NO¹⁴⁺ at a bond length of 0.4: a lower bound from the local energy, built term by term

An electron moves around two fixed nuclei on the z axis: A, of charge 8, at z = −0.2, and B, of charge 7, at z = 0.2. Its distances are a from A and b from B. E is the ground-state energy. In atomic units, without the constant Coulomb energy between A and B,
  H = −∇²/2 + V, with V = −8/a − 7/b.
A large variational calculation gives E ≈ −51.9251 (computed), and the continuum starts at 0. The task is to prove a lower bound without a basis set.

Use the prolate spheroidal coordinates λ = 5(a + b)/2 and μ = 5(a − b)/2, and let p = λ² − μ², so that λ ≥ 1, −1 ≤ μ ≤ 1 and V = 5μ/p − 75λ/p. The lowest state is unique and has no nodes, so it is a function of λ and μ. With Δ = ∇²,
  |∇λ|² = 25(λ² − 1)/p, |∇μ|² = 25(1 − μ²)/p, ∇λ·∇μ = 0, Δλ = 50λ/p, Δμ = −50μ/p.

The local energy of φ = exp(−S) is
  W = Hφ/φ = V + ΔS/2 − |∇S|²/2.
For any state ψ of this form, integration by parts gives ⟨ψ|H − W|ψ⟩ = ∫|∇ψ − ψ∇φ/φ|²/2 ≥ 0, so E ≥ inf W (Barta's inequality). Here S must be finite inside the region. It may have cusps, but no kink across a surface, which would add a delta function to W. W is concave in the coefficients of S, so optimizing them is a convex problem with one constraint for each configuration, and only a few constraints are active. Adding a multiple of f to S changes W at the rate Δf/2 − ∇S·∇f. It can raise the best bound by at most its coefficient times the sum of these rates, weighted by the active constraints' Lagrange multipliers. Limits are for ε → 0⁺. Where W diverges, the constraint is that its leading coefficient is not negative, and the rates are those of that coefficient. The rates use the printed coefficients. Multipliers and optimized values are only computed. The multipliers add up to 1, apart from those where W diverges, and negligible ones are left out. “Proved” means that W ≥ the bound, with its denominators cleared, was verified rigorously for all configurations by Bernstein subdivision. Proved bounds are rounded down, and the gaps and their percentages come from the bounds and E as printed.

Start with S = αλ + βμ, for which
  W = −25α²(λ² − 1)/(2p) − 25β²(1 − μ²)/(2p) + 25(α − 3)λ/p + 5(1 − 5β)μ/p.
With β = 0.2 and α = 3, E ≥ −113 is proved, which leaves a gap of 61 to the computed E.
At the optimum, the active constraints are:
  (1) λ = 2, μ = 1 (on the axis, 0.20 from B): W = −25α²/2 + 50α/3 − 25β/3 − 145/3, multiplier 1
  (2) λ = 1, μ = ε − 1 (at A): εW → 25α/2 + 25β/2 − 40, multiplier 2.7
  (3) λ = 1 + ε, μ = 1 (at B): εW → 25α/2 − 25β/2 − 35, multiplier 2
Constraint (1) lies on μ = 1, where
  W = −25α²/2 + 5(1 − 5β)/(λ² − 1) + 25(α − 3)λ/(λ² − 1).

Each new term comes from a scan of simple ones, with constants sized from the variational wave function. Every candidate in turn is added, with all the coefficients roughly optimized, and one is picked by how much of the gap it closes, with a penalty for a long Δf. The other candidates shown are sampled afterwards, favouring those that gain, but leaving out any that beat it or nearly tie. Pairs of the candidates shown are tried too, though some may be skipped. A pair is kept only if it looks clearly better than those tried that include the term picked and have no tiny coefficient. The search also tries dropping a term that it added earlier, or changing any constant in it. These tries are reported only when they are adopted.

Round 1. About 40 candidates are tried for a term γf, including these:
  f = λ/(2 + λ), Δf = (50λ/(2 + λ) + 50(1 − 2λ²)/(2 + λ)² + 50(λ³ − λ)/(2 + λ)³)/p.
  f = μ², Δf = 50(1 − 3μ²)/p.
  f = ln(4 − μ), Δf = (50μ/(4 − μ) − 25(1 − μ²)/(4 − μ)²)/p.
  f = ln(λ), Δf = 25(1/λ² + 1)/p.
  f = μ⁵, Δf = 250(2μ³ − 3μ⁵)/p.
  f = ln(3 + μ), Δf = (25(μ² − 1)/(3 + μ)² − 50μ/(3 + μ))/p.
With all the coefficients optimized again:
  f | rates at (1), (2), (3) | weighted sum | best γ | bound
  λ/(2 + λ) | −8.1, 2.8, 2.8 | 5.1 | no gain (meaning under about 1% of what is left to gain)
  μ² | −17, −25, −25 | −130 | −0.64 | −56
  ln(4 − μ) | 2.8, −2.5, 4.2 | 4.5 | 21 | −55
  ln(λ) | −32, 13, 13 | 29 | no gain
  μ⁵ | −42, 63, −63 | 2.1 | no gain
  ln(3 + μ) | −2.1, 6.3, −3.1 | 8.7 | 10 | −60
Keep ln(4 − μ), so that S = αλ + βμ + γ ln(4 − μ).
With γ = 21, β = 5.58 and α = 1.9, E ≥ −55.1 is proved, which leaves a gap of 3.2.
At the optimum, the active constraints are:
  (1) λ = 1.3, μ = 0.69 (0.12 from B): multiplier 0.73
  (2) λ = 1.3, μ = −0.87 (0.086 from A): multiplier 0.27

Round 2. About 40 candidates are tried for a term δf, including these:
  f = μ⁴/λ², Δf = 150(2μ²/λ² − μ⁴/λ⁴ − 3μ⁴/λ²)/p.
  f = ln(5 + λ²), Δf = (50(3λ² − 1)/(5 + λ²) + 100(λ² − λ⁴)/(5 + λ²)²)/p.
  f = ln(λ² + μ²), Δf = 50(2 + λ² + μ²)/(λ² + μ²)².
  f = λ/(2 + λ).
With all the coefficients optimized again:
  f | rates at (1), (2) | weighted sum | best δ | bound
  μ⁴/λ² | 17, 5.3 | 14 | 0.014 | −54.71
  ln(5 + λ²) | 0.96, 1.3 | 1.1 | 0.54 | −54.29
  ln(λ² + μ²) | −5.0, −13 | −7.2 | −0.17 | −53.99
  λ/(2 + λ) | −0.83, −1.1 | −0.90 | −0.81 | −54.20
Keep ln(λ² + μ²), so that S = αλ + βμ + γ ln(4 − μ) + δ ln(λ² + μ²).
With δ = −0.17, γ = 19, β = 5.1 and α = 2.06, E ≥ −54 is proved, which leaves a gap of 2.1.
At the optimum, the active constraints are:
  (1) λ = 1.1, μ = 0.67 (0.086 from B): multiplier 0.53
  (2) λ = 1.77, μ = −0.96 (0.16 from A): multiplier 0.47

Round 3. About 35 candidates are tried for a term ηf, including these:
  f = ln(3 + μ).
  f = μ³, Δf = 150(μ − 2μ³)/p.
  f = μ²/λ, Δf = 50(1/λ − μ²/λ³ − 3μ²/λ)/p.
  f = λμ², Δf = 50(λ − 2λμ²)/p.
  f = μ⁴/λ².
With all the coefficients optimized again:
  f | rates at (1), (2) | weighted sum | best η | bound
  ln(3 + μ) | −3.0, 4.6 | 0.57 | 0.55 | −53.80
  μ³ | 25, 24 | 25 | 0.013 | −53.79
  μ²/λ | −0.35, 1.7 | 0.61 | 0.065 | −53.95
  λμ² | 18, −55 | −16 | −0.033 | −53.76
  μ⁴/λ² | 28, 4.9 | 17 | 0.031 | −53.48
Keep μ⁴/λ², so that S = αλ + βμ + γ ln(4 − μ) + δ ln(λ² + μ²) + ημ⁴/λ².
With η = 0.03, δ = −0.17, γ = 19.6, β = 5.25 and α = 2.056, E ≥ −53.51 is proved, which leaves a gap of 1.6.
At the optimum, the active constraints are:
  (1) λ = 1.15, μ = 0.67 (0.096 from B): multiplier 0.62
  (2) λ = 2.3, μ = −0.957 (0.27 from A): multiplier 0.38
  (3) λ = 1, μ = ε − 1 (at A): εW → 25α/2 + 25β/2 − 5γ/2 − 75η − 40, multiplier 0.22

Round 4. About 35 candidates are tried for a term ζf, including these:
  f = ln(1.5 − μ), Δf = (50μ/(1.5 − μ) − 25(1 − μ²)/(1.5 − μ)²)/p.
  f = λ², Δf = 50(3λ² − 1)/p. It makes ε²W → −50ζ² at λ = 1/ε + 1, μ = 0, so ζ = 0.
  f = μ²/λ.
  f = μ/(5 + λ), Δf = (−50μ/(5 + λ) − 50λμ/(5 + λ)² + 50μ(λ² − 1)/(5 + λ)³)/p.
  f = λμ².
  f = ln(1 + λ²), Δf = (50(3λ² − 1)/(1 + λ²) + 100(λ² − λ⁴)/(1 + λ²)²)/p.
  f = ln(3 + μ).
With all the coefficients optimized again:
  f | rates at (1), (2), (3) | weighted sum | best ζ | bound
  ln(1.5 − μ) | −2.4, −2.0, −5 | −3.3 | −0.34 | −52.93
  μ²/λ | 2.2, 3.9, −38 | −5.5 | −0.014 | −53.46
  μ/(5 + λ) | −1.5, −0.011, 2.4 | −0.41 | −0.28 | −53.43
  λμ² | 14, −51, −13 | −14 | −0.018 | −53.39
  ln(1 + λ²) | 15.3, −27.6, 12.5 | 1.7 | no gain
  ln(3 + μ) | −2.6, 2.3, 6.3 | 0.65 | 1.2 | −53.20
Keep ln(1.5 − μ), so that S = αλ + βμ + γ ln(4 − μ) + δ ln(λ² + μ²) + ημ⁴/λ² + ζ ln(1.5 − μ).
With ζ = −0.34, η = 0.04, δ = −0.12, γ = 22.8, β = 5.872 and α = 1.992, E ≥ −52.96 is proved, which leaves a gap of 1.0.

In all, S = 1.992λ + 5.872μ + 22.8 ln(4 − μ) − 0.12 ln(λ² + μ²) + 0.04μ⁴/λ² − 0.34 ln(1.5 − μ)
gives E ≥ −52.96. The gap is 1.7% of the first one, and 2.0% of the binding energy. Optimized, all the terms give −52.93, and leaving out one that was added earlier would give:
  without ln(4 − μ): −62.2
  without ln(λ² + μ²): −53.64
  without μ⁴/λ²: −53.53